Random isotopes in a harmonic Laves graph: the zero-point energy

Atoms of mass 1 on the infinite Laves graph (the cubic (10,3)-a net) have one displacement x each. A site has 3 neighbours. A bond costs ½K(x_i − x_j)², with K = 1. Independently, with probability 2/3, each atom has its mass multiplied by 9.
Bound the quantum ground-state energy per atom, e, with ħ = 1.

Bounds and ranges, including those in percent, are rounded outwards (lower ends down, upper ends up). Gaps and other percentages come from the printed bounds.

Let ξ = 1 or 1/9 be the factor on an atom's inverse mass, so that ξ_k = ⟨ξᵏ⟩ = 11/27, 83/243, 731/2187, 6563/19683, 59051/177147. With D the force-constant matrix in mass-weighted coordinates, e = ½ tr √D per atom. This is 0.81909 to 0.81918 if every ξ = 1, and 0.27303 to 0.27306 if every ξ = 1/9. It is jointly concave in the ξ's and, as a trace norm, jointly convex in their square roots. By Jensen's inequality, the uniform crystal with ξ = 11/27 gives e ≤ 0.5229, and that with ξ = 25/81 = ⟨√ξ⟩² gives e ≥ 0.4550. The latter is also the energy of two pure domains, up to rounding.

At most μ₀ = 1 mode per atom can have ω > 0. The moments μ_k = tr Dᵏ per atom are sums over closed walks on the atoms. Staying has the weight 3/m, and stepping along a bond −K/m. Using one atom j times brings a factor ξ_j:
μ₁ = 3ξ₁ = 11/9
μ₂ = 9ξ₂ + 3ξ₁² = 868/243
μ₃ = 27ξ₃ + 27ξ₁ξ₂ = 3106/243
μ₄ = 81ξ₄ + 108ξ₁ξ₃ + 57ξ₂² + 12ξ₁²ξ₂ = 2896082/59049
μ₅ = 243ξ₅ + 405ξ₁ξ₄ + 450ξ₂ξ₃ + 90ξ₁²ξ₃ + 90ξ₁ξ₂² ≈ 196.6655

Now 2e sums ω over the modes, and μ_k sums ω²ᵏ. By Hölder's inequality, e ≤ ½√(μ₀μ₁) ≤ 0.5528 and e ≥ ½√(μ₁³/μ₂) ≥ 0.3574. Polynomials that are nonnegative for ω ≥ 0 and have no odd power beyond ω, summed over the modes, do better:
(ω − 0.5)²(ω − 2)²(ω² + 5ω + 7.25) = ω⁶ − 9.5ω⁴ + 35.8125ω² − 31.25ω + 7.25 ≥ 0, so 62.5e ≤ 7.25μ₀ + 35.8125μ₁ − 9.5μ₂ + μ₃, or e ≤ 0.4779.
ω(ω − 1)²(ω − 2)²(11ω³ + 66ω² + 139ω + 108) = 11ω⁸ − 114ω⁶ + 411ω⁴ − 740ω² + 432ω ≥ 0, so 864e ≥ 740μ₁ − 411μ₂ + 114μ₃ − 11μ₄, or e ≥ 0.4097.

Such polynomials with n double roots need the moments up to μ_2n, and the best roots are Gauss nodes. The moments are exact, from an expansion in the fluctuations of ξ with the listed number of terms.
n | μ_2n/μ_(2n−1) | terms | e ≥ | e ≤ | gap/upper bound | seconds from n − 1 to n
2 | 3.84 | 60 | 0.4098 | 0.4737 | 13% | 0.002
3 | 4.15 | 276 | 0.4397 | 0.4647 | 5.4% | 0.003
4 | 4.36 | 1228 | 0.4483 | 0.4622 | 3.0% | 0.006
5 | 4.51 | 5326 | 0.4515 | 0.4607 | 2.0% | 0.02
6 | 4.61 | 22730 | 0.4542 | 0.4598 | 1.2% | 0.06
8 | 4.75 | 406478 | 0.45714 | 0.45933 | 0.48% | 1
9 | 4.80 | 1711246 | 0.45754 | 0.45922 | 0.37% | 9
In all, 0.45754 ≤ e ≤ 0.45922.

The random mixture lies 0.5% to 1.0% above two pure domains, so zero-point motion strictly favours demixing. At other probabilities, with n = 8 or the domains for the lower bound:
probability | μ₁ | μ₂ | e ≥ | e ≤ | excess over domains
0.1 | 41/15 | 7156/675 | 0.76552 | 0.76640 | 0.1% to 0.3%
0.25 | 7/3 | 232/27 | 0.68489 | 0.68634 | 0.3% to 0.6%
0.5 | 5/3 | 148/27 | 0.54879 | 0.55088 | 0.4% to 0.9%
0.75 | 1 | 8/3 | 0.41089 | 0.41319 | 0.3% to 0.9%
0.9 | 0.6 | 1.12 | 0.32763 (domains) | 0.32948 | at most 0.57%